8 repelling beads joined by 12 springs

Classical beads a to h move in three dimensions. Each of the springs ab, bc, bd, bg, cd, cg, de, df, ef, eg, eh, fg has the energy r²/2, and each of the 28 pairs of beads adds 1/r, r being their distance. Springs can cross. Enclose the lowest energy E₀.

Bounds are rounded outwards (lower ones down, upper ones up), the best c down, and energies in other dimensions up. Unless stated otherwise, gaps come from the printed bounds.

For any w > 0, 1/r ≥ m(w) − wr²/2 with m = (3/2)w^(1/3), and equality at w = 1/r³. Giving each pair a weight w leaves Σ m(w) plus a quadratic form in the positions, with the matrix Ω = L − L(w), where L is the springs' graph Laplacian and L(w) that of the weights. So Ω ⪰ 0 proves E₀ ≥ Σ m(w).

Equal weights. The degrees are 1, 4, 3, 4, 4, 3, 4, 1, and det(λ − L) = λ(λ − 4)(λ³ − 8λ² + 17λ − 8)(λ³ − 12λ² + 41λ − 32). Its lowest nonzero root, 0.6571, must cover the eigenvalue 8w of L(w), so w = 0.08213 (rounded down) and E₀ ≥ 18.25.

Paths. There are 12, 11, 4, 1 pairs at graph distances D = 1, 2, 3, 4. Try w = c/D³. By Cauchy–Schwarz a pair's r² is at most D times the sum of r² along a shortest path, so it loads each spring there by c/D², shared equally among such paths. The loads, divided by c, are
ab eh: 1 + 3/4 + 2/9 + 1/16 = 2.0347
bd bg de eg: 1 + (9/4)/4 + (3/2)/9 + (1/2)/16 = 1.7604
cd cg df fg: 1 + (5/4)/4 + (1/2)/9 = 1.3681
bc ef: 1 + 1/4 = 1.25
Loads up to 1 keep Ω ⪰ 0, so c ≈ 0.4915. The unrounded c gives m ≈ 1.1837, 0.5919, 0.3946, 0.2959 and E₀ ≥ 22.58. Testing Ω directly allows c = 0.5749, for 23.80.

Free weights. E is convex in the Gram matrix of the beads, so its minimum in 7 dimensions is easy to find, and its unrounded distances give the best w, here rounded down.
pairs | D | r | w | m | r in 3D
ab eh | 1 | 1.309 | 0.445 | 1.145191 | 1.31
bc ef | 1 | 1.009 | 0.973 | 1.486377 | 1.00
bd bg de eg | 1 | 1.280 | 0.476 | 1.171189 | 1.29
cd cg df fg | 1 | 1.120 | 0.711 | 1.338796 | 1.12
ac fh | 2 | 2.154 | 0.1 | 0.696238 | 2.15
ad ag dh gh | 2 | 2.518 | 0.0626 | 0.595593 | 2.52
be | 2 | 2.252 | 0.0876 | 0.666182 | 2.32
bf ce | 2 | 1.975 | 0.129 | 0.757916 | 1.90
cf | 2 | 1.835 | 0.161 | 0.816018 | 1.95
dg | 2 | 1.101 | 0.748 | 1.361628 | 1.10
ae bh | 3 | 3.513 | 0.023 | 0.426580 | 3.62
af ch | 3 | 3.196 | 0.0306 | 0.469172 | 3.07
ah | 4 | 4.733 | 0.00943 | 0.316905 | 4.93
Ω has the diagonal 0.267, 1.39, 0.184, 0.753, 1.39, 0.184, 0.753, 0.267, and exact elimination finds only the positive pivots 0.267, 0.236, 0.008, 0.07, 0.1, 0.004, 0.001. So E₀ ≥ 25.545. Weights of 14 digits (<0.01 s) give 25.5578, and with the best of 150 descents in 3D,
25.5578 ≤ E₀ ≤ 25.5673.

Relative to the upper bound, the gap is 29% with equal weights, 12% with paths, 6.9% with the best c and 0.037% with free weights. The relaxed optimum spans 4 dimensions (numerically), with Σx² = 14.5, 1.06, 0.926, 0.606 along its principal axes. The trial has Σx² = 15.4, 1.36, 0.605. Of the gap, from unrounded values, 0.5% is the quadratic form Ω, and the tangents lose 99.5%, led by the rows of cf (31.2%), bf (27.1%) and af (15.9%). The best energies found in 1D (28.1032) and in 2D (25.8755) obey the same bound.